27 free fermions in a polyomino of 14 squares

· · · A B ·
· · · C · ·
· · · D E F
· · · G H I
J K L M N ·

A to N are unit squares. Spinless fermions fill the lowest 27 levels λₙ of the continuum −∇² in their union, which has hard walls. Bound each level and the total energy. Which level is sin πx sin πy?

Bounds are rounded outwards (lower ones down, upper ones up). Gaps and percentages come from the printed bounds.

With area 14, the Li–Yau bound on the sum is 2π×27²/14 ≥ 327.1. Cutting the region into rectangles, and freeing each side that isn't entirely wall, lowers every level. A rectangle's levels are π² times the sum of (half-waves/length)² along x and y:

piece | size | hard on | levels/π²
ACDG | 1×4 | left, top | (1/2)² + (1/8)² = 17/64; (1/2)² + (3/8)² = 25/64; (1/2)² + (5/8)² = 41/64; (1/2)² + (7/8)² = 65/64; (1/2)² + (9/8)² = 97/64; (1/2)² + (11/8)² = 137/64; (3/2)² + (1/8)² = 145/64; (3/2)² + (3/8)² = 153/64; (3/2)² + (5/8)² = 169/64; too high: (1/2)² + (13/8)² = 185/64
B | 1×1 | right, bottom, top | (1/2)² + 1 = 5/4; too high: (3/2)² + 1 = 13/4
EFHI | 2×2 | right, top | (1/4)² + (1/4)² = 1/8; (1/4)² + (3/4)² = 5/8; (3/4)² + (1/4)² = 5/8; (3/4)² + (3/4)² = 9/8; (1/4)² + (5/4)² = 13/8; (5/4)² + (1/4)² = 13/8; (3/4)² + (5/4)² = 17/8; (5/4)² + (3/4)² = 17/8; too high: (1/4)² + (7/4)² = 25/8
JKL | 3×1 | left, bottom, top | (1/6)² + 1 = 37/36; (1/2)² + 1 = 5/4; (5/6)² + 1 = 61/36; (7/6)² + 1 = 85/36; too high: (3/2)² + 1 = 13/4
MN | 2×1 | right, bottom | (1/4)² + (1/2)² = 5/16; (3/4)² + (1/2)² = 13/16; (5/4)² + (1/2)² = 29/16; (1/4)² + (3/2)² = 37/16; (3/4)² + (3/2)² = 45/16; too high: (7/4)² + (1/2)² = 53/16

Hard partitions raise every level:

piece | size | levels/π²
AC | 1×2 | 1 + (1/2)² = 5/4; 1 + 1 = 2; 1 + (3/2)² = 13/4; too high: 2² + (1/2)² = 17/4
B | 1×1 | 1 + 1 = 2; too high: 1 + 2² = 5
DEFGHI | 3×2 | (1/3)² + (1/2)² = 13/36; (2/3)² + (1/2)² = 25/36; (1/3)² + 1 = 10/9; 1 + (1/2)² = 5/4; (2/3)² + 1 = 13/9; 1 + 1 = 2; (4/3)² + (1/2)² = 73/36; (1/3)² + (3/2)² = 85/36; (2/3)² + (3/2)² = 97/36; (4/3)² + 1 = 25/9; (5/3)² + (1/2)² = 109/36; 1 + (3/2)² = 13/4; (5/3)² + 1 = 34/9; (4/3)² + (3/2)² = 145/36; too high: (1/3)² + 2² = 37/9
JKLMN | 5×1 | (1/5)² + 1 = 26/25; (2/5)² + 1 = 29/25; (3/5)² + 1 = 34/25; (4/5)² + 1 = 41/25; 1 + 1 = 2; (6/5)² + 1 = 61/25; (7/5)² + 1 = 74/25; (8/5)² + 1 = 89/25; (1/5)² + 2² = 101/25; too high: (2/5)² + 2² = 104/25

Crouzeix–Raviart levels μₙ on triangles of diameter at most h give 1/λₙ ≤ 1/μₙ + (0.1893h)² (Liu). This proves λ₃₀ ≥ 37.2, which lets the Lehmann–Goerisch method turn 29 piecewise polynomial Ritz functions into lower bounds. Level by level, there are four lower bounds and two upper ones:

n | ≥ cut | ≥ enclosing 6×5 box | ≥ Liu | ≥ Lehmann | ≤ Ritz | ≤ partitioned
1 | 1.23 | 0.66 | 2.64 | 2.6554 | 2.6555 | 3.57
2 | 2.62 | 1.49 | 5.39 | 5.4133 | 5.4134 | 6.86
3 | 3.08 | 1.85 | 6.66 | 6.7027 | 6.7028 | 10.27
4 | 3.85 | 2.67 | 9.26 | 9.3402 | 9.3403 | 10.97
5 | 6.16 | 2.86 | 9.49 | 9.5727 | 9.5728 | 11.45
6 | 6.16 | 3.82 | 10.79 | 10.8486 | 10.8487 | 12.34
7 | 6.32 | 4.04 | 11.19 | 11.2778 | 11.2779 | 12.34
8 | 8.01 | 4.64 | 11.76 | 11.8264 | 11.8265 | 13.43
9 | 10.02 | 4.78 | 12.58 | 12.6578 | 12.6579 | 14.26
10 | 10.14 | 5.96 | 14.23 | 14.3114 | 14.3115 | 16.19
11 | 11.10 | 6.02 | 14.54 | 14.6246 | 14.6247 | 19.74
12 | 12.33 | 6.59 | 16.93 | 17.0501 | 17.0502 | 19.74
13 | 12.33 | 7.24 | 17.36 | 17.4757 | 17.4758 | 19.74
14 | 14.95 | 7.41 | 19.36 | 19.5418 | 19.5419 | 19.74
15 | 16.03 | 7.93 | 19.39 | 19.5741 | 19.5742 | 20.02
16 | 16.03 | 8.43 | 19.60 | 19.7392 | 19.7393 | 23.31
17 | 16.72 | 8.78 | 21.53 | 21.7469 | 21.7471 | 24.09
18 | 17.88 | 10.14 | 23.56 | 23.7970 | 23.7972 | 26.60
19 | 20.97 | 10.26 | 24.65 | 24.9048 | 24.9051 | 27.42
20 | 20.97 | 10.40 | 25.24 | 25.5241 | 25.5243 | 29.22
21 | 21.12 | 10.70 | 27.52 | 27.8385 | 27.8391 | 29.89
22 | 22.36 | 10.96 | 28.60 | 28.9395 | 28.9402 | 32.08
23 | 22.82 | 11.44 | 29.02 | 29.4068 | 29.4074 | 32.08
24 | 23.30 | 12.33 | 29.41 | 29.8009 | 29.8014 | 35.14
25 | 23.59 | 13.17 | 30.81 | 31.2824 | 31.2835 | 37.29
26 | 26.06 | 13.42 | 32.51 | 32.9173 | 32.9198 | 39.76
27 | 27.75 | 13.82 | 34.05 | 34.5862 | 34.5904 | 39.88

Below, bracketing sums the cut and partitioned columns, and the finer Liu row and the last row sum theirs. The other rows are separate runs. Rows with a polynomial degree use Lehmann–Goerisch and Ritz, on meshes that are plain or graded towards the re-entrant corners. Liu's totals are compared with the last upper bound.

method | size | total ≥ | total ≤ | gap/upper | time
bracketing | 5 and 4 pieces | 383 | 588 | 35% | –
Liu, h = 0.35 | 624 edges | 444.9 | – | 13% | 0.1 s
Liu, h = 0.088 | 10560 edges | 508.0 | – | 1.0% | 2.4 s
degree 2 | 177 functions | no bound, as Ritz value 29 is 39.79 | 540.9 | – | 20 ms
degree 3 | 433 functions | 494 | 516 | 4.3% | 80 ms
degree 3, graded | 841 functions | 501 | 515 | 2.7% | 0.1 s
degree 5, graded | 3601 functions | 513.356 | 513.369 | 0.0025% | 0.5 s

The function sin πx sin πy vanishes on every grid line, so 2π² = 19.739… is an exact level. Only the enclosure of λ₁₆ contains it, so it is that level, and simple. It has 14 nodal domains, where Courant's theorem allows 16.